The saturation field of a Heisenberg magnet on a star with five arms

Site i has spin sᵢ and spin vector Sᵢ (ħ = 1). When −BΣᵢ Sᵢᶻ is added, the fully polarized state is a ground state exactly when B ≥ B*. Enclose B* for
  (a) H = S₁·S₂ + S₁·S₃ + S₁·S₄ + S₁·S₅ + S₁·S₆, with all spins 1/2
  (b) H = 3S₁·S₂ + S₁·S₃ + 3S₁·S₄ + 3S₁·S₅ + S₁·S₆, with all spins 1/2
  (c) H = S₁·S₂ + S₁·S₃ + S₁·S₄ + S₁·S₅ + S₁·S₆, with spin 1/2 on site 1; 3/2 on sites 2, 3, 4, 5 and 6
  (d) H = S₁·S₂ + S₁·S₃ + S₁·S₄ + S₁·S₅ + S₁·S₆, with spin 1/2 on site 1; 1 on sites 2, 3, 4, 5 and 6

Bounds are rounded outwards (lower ones down, upper ones up). Percentages come from the rounded numbers as printed.

(a) Put nᵢ = sᵢ − Sᵢᶻ ≥ 0 and let J be the couplings. Counted from the polarized state, the energy is Σ Jnᵢnⱼ + Σ (B − Σⱼ Jsⱼ)nᵢ plus the transverse exchange. With |A|² = A†A, that exchange is the cross part of W/2, where
  W = (1/5)|S₁⁺ + 5S₂⁺|² + (1/5)|S₁⁺ + 5S₃⁺|² + (1/5)|S₁⁺ + 5S₄⁺|² + (1/5)|S₁⁺ + 5S₅⁺|² + (1/5)|S₁⁺ + 5S₆⁺|².
The rest of W is Σ κᵢSᵢ⁻Sᵢ⁺, and Sᵢ⁻Sᵢ⁺ = nᵢ(2sᵢ + 1 − nᵢ) ≤ 2sᵢnᵢ. Both W and Σ Jnᵢnⱼ are nonnegative and can be dropped. So no number of flips lowers the energy once B ≥ Σⱼ Jsⱼ + κᵢsᵢ at every site:
site | Σⱼ Jsⱼ | κᵢ | field
1 | 5/2 | 1/5 + 1/5 + 1/5 + 1/5 + 1/5 = 1 | 3
2 | 1/2 | 5 | 3
3 | 1/2 | 5 | 3
4 | 1/2 | 5 | 3
5 | 1/2 | 5 | 3
6 | 1/2 | 5 | 3
So B* ≤ 3.

One magnon, made by Σ uᵢSᵢ⁻, lowers the energy if B < Σ Jsᵢsⱼ(uᵢ − uⱼ)²/Σ sᵢuᵢ². With u = (5, −1, −1, −1, −1, −1),
  B* ≥ [(5/4)·6²]/[(1/2)·5² + (5/2)·1²] = 3. The bounds meet, so B* = 3.

(b) Now
  W = (1/11)|3S₁⁺ + 11S₂⁺|² + (1/11)|3S₁⁺ + 11S₄⁺|² + (1/11)|3S₁⁺ + 11S₅⁺|² + (1/13)|S₁⁺ + 13S₃⁺|² + (1/13)|S₁⁺ + 13S₆⁺|² + (56/143)|S₁⁺|².
It is enough that B reach these fields:
site | Σⱼ Jsⱼ | κᵢ | field
1 | 11/2 | 9/11 + 9/11 + 9/11 + 1/13 + 1/13 + 56/143 = 3 | 7
2 | 3/2 | 11 | 7
3 | 1/2 | 13 | 7
4 | 3/2 | 11 | 7
5 | 3/2 | 11 | 7
6 | 1/2 | 13 | 7
So B* ≤ 7.

With u = (7, −2, −1, −2, −2, −1),
  B* ≥ [(9/4)·9² + (1/2)·8²]/[(1/2)·7² + (3/2)·2² + 1²] = 857/126 ≥ 6.8015.

Hence 6.8015 ≤ B* ≤ 7, a gap of 2.9% of the lower bound. Numerically (uncertified) B* ≈ 6.8423, so the upper bound has 79% of the slack.

(c) Now
  W = (1/5)|S₁⁺ + 5S₂⁺|² + (1/5)|S₁⁺ + 5S₃⁺|² + (1/5)|S₁⁺ + 5S₄⁺|² + (1/5)|S₁⁺ + 5S₅⁺|² + (1/5)|S₁⁺ + 5S₆⁺|².
It is enough that B reach these fields:
site | Σⱼ Jsⱼ | κᵢ | field
1 | 15/2 | 1/5 + 1/5 + 1/5 + 1/5 + 1/5 = 1 | 8
2 | 1/2 | 5 | 8
3 | 1/2 | 5 | 8
4 | 1/2 | 5 | 8
5 | 1/2 | 5 | 8
6 | 1/2 | 5 | 8
So B* ≤ 8.

With u = (8, −1, −1, −1, −1, −1),
  B* ≥ [(15/4)·9²]/[(1/2)·8² + (15/2)·1²] = 1215/158 ≥ 7.6898.

Hence 7.6898 ≤ B* ≤ 8, a gap of 4.0% of the lower bound. Numerically B* ≈ 8.0000, so the lower bound has all of the slack.

(d) Now
  W = (1/5)|S₁⁺ + 5S₂⁺|² + (1/5)|S₁⁺ + 5S₃⁺|² + (1/5)|S₁⁺ + 5S₄⁺|² + (1/5)|S₁⁺ + 5S₅⁺|² + (1/5)|S₁⁺ + 5S₆⁺|².
It is enough that B reach these fields:
site | Σⱼ Jsⱼ | κᵢ | field
1 | 5 | 1/5 + 1/5 + 1/5 + 1/5 + 1/5 = 1 | 11/2
2 | 1/2 | 5 | 11/2
3 | 1/2 | 5 | 11/2
4 | 1/2 | 5 | 11/2
5 | 1/2 | 5 | 11/2
6 | 1/2 | 5 | 11/2
So B* ≤ 11/2.

With u = (8, −1, −1, −1, −1, −1),
  B* ≥ [(5/2)·9²]/[(1/2)·8² + 5·1²] = 405/74 ≥ 5.4729.

Hence 5.4729 ≤ B* ≤ 5.5, a gap of 0.50% of the lower bound. Numerically B* ≈ 5.5000, so the lower bound has all of the slack.